Effective mass along ∇x from the ground state's density, in a simple cubic lattice with space group Pn3̄n

In the infinite continuum, H = −∇² + (∇²√ρ)/√ρ has ground state √ρ, where

ρ = 1 − 0.25 C₁ + 0.25 C₂
C₁ = cos 2x + cos 2y + cos 2z
C₂ = sin 4x sin 2y cos z − sin 4x cos y sin 2z + cyclic

For small k along ∇x the lowest band is φ|k|². Bound φ = m/m*, which is also a mean-field condensate's superfluid fraction at this density. “+ cyclic” adds the two images, under x → y → z → x, of all the terms before it in its sum.

Bounds and percentage ranges are rounded outwards (lower limits down, upper ones up). Percentages come from the printed numbers.

For periodic u, the state √ρ exp(iκ(x + u)) has energy κ²J, where J = ⟨ρ|∇(x + u)|²⟩ is a mean over the cell. The best u is exact to order κ², so φ = min J. Subdividing the cell proves 0.06 ≤ ρ ≤ 1.76, so φ ≥ 0.06. By Cauchy–Schwarz, any conserved current also gives a lower bound. A uniform one gives φ ≥ 1/⟨1/ρ⟩ ≥ 0.76, and straight streamlines (Leggett) the mean of each line's harmonic mean, φ ≥ 0.87. At fixed x, ρ averages to 1 − 0.25 cos 2x, so the best u(x) gives the harmonic mean of that, φ ≤ 0.969.

Any u has a residual r = ∇·ρ∇(x + u), and correcting it would lower J by exactly ⟨r (−∇·ρ∇)⁻¹ r⟩. Replacing ρ there by its extremes puts the minimum between J − R/0.06 and J − R/1.76, where R = ⟨r (−∇²)⁻¹ r⟩. These ten waves are needed, with −∇²f = tf:

wave | t | mean square
f₁ = sin 2x | 4 | 1/2
f₂ = cos 4x sin 2y cos z − cos 4x cos y sin 2z | 21 | 1/4
f₃ = cos 2x sin 4y cos z − cos 2x cos y sin 4z | 21 | 1/4
f₄ = sin x sin 4y sin 2z − sin x sin 2y sin 4z | 21 | 1/4
f₅ = sin 2x cos 2y + sin 2x cos 2z | 8 | 1/2
f₆ = cos 2x sin 2y cos z − cos 2x cos y sin 2z | 9 | 1/4
f₇ = sin 4x | 16 | 1/2
f₈ = sin 3x sin 4y sin 2z − sin 3x sin 2y sin 4z | 29 | 1/4
f₉ = cos 4x sin 4y cos z − cos 4x cos y sin 4z | 33 | 1/4
f₁₀ = cos 6x sin 2y cos z − cos 6x cos y sin 2z | 41 | 1/4

∇x·∇C₁ = −2 f₁ and ∇x·∇C₂ = 4 f₂ − 2 f₃ − f₄. So u = 0 has r = 0.5 f₁ + f₂ − 0.5 f₃ − 0.25 f₄ and R = 0.5²×(1/2)/4 + 1²×(1/4)/21 + 0.5²×(1/4)/21 + 0.25²×(1/4)/21 ≈ 0.04688, giving 0.218 ≤ φ ≤ 0.974, which gains nothing from below. Next vary u in f₁.

−∇·(C₁∇f₁) = 4 f₅ + 4 f₇
−∇·(C₂∇f₁) = f₄ − 2 f₆ + 3 f₈ + 4 f₉ − 6 f₁₀

With coefficient c₁, J = 1 − 0.5 c₁ + 2 c₁². Near its minimum, u = 0.12 f₁ has J ≈ 0.969 and
r = 0.02 f₁ + f₂ − 0.5 f₃ − 0.28 f₄ + 0.12 f₅ + 0.06 f₆ + 0.12 f₇ − 0.09 f₈ − 0.12 f₉ + 0.18 f₁₀.
Then R ≈ 0.0177 (its largest parts being 67% from f₂, 17% from f₃ and 5.3% from f₄), so 0.67 ≤ φ ≤ 0.96. The best u has the symmetry of ∇x·∇ρ, and all such waves up to a cutoff give:

symmetrized waves in u | J ≤ | φ ≥ | φ ≤ | width/(1 − φ) | time
27 with t ≤ 21 | 0.950 | 0.908 | 0.948 | 74% | 1 ms
64 with t ≤ 38 | 0.949 | 0.915 | 0.948 | 61% | 7 ms
143 with t ≤ 66 | 0.9464 | 0.9365 | 0.9461 | 18% | 7 ms
309 with t ≤ 110 | 0.9457 | 0.9435 | 0.9456 | 3.9% | 18 ms

So 1.0575 ≤ m*/m ≤ 1.0599. The table's percentages take 1 − φ as 0.0544. Second order in ρ − 1 gives 1 − 0.04688, which is provably too high, by 13% to 18% of 1 − φ.

Changing the modulation gives:

ρ | second order | certified φ
1 − 0.125 C₁ + 0.125 C₂ | 0.9883 | [0.9877, 0.9878]
1 + 0.125 C₁ − 0.125 C₂ | 0.9883 | [0.9882, 0.9883]
1 + 0.25 C₂ | 0.9844 | [0.9835, 0.9837]
1 − 0.25 C₁ | 0.9688 | [0.9670, 0.9671]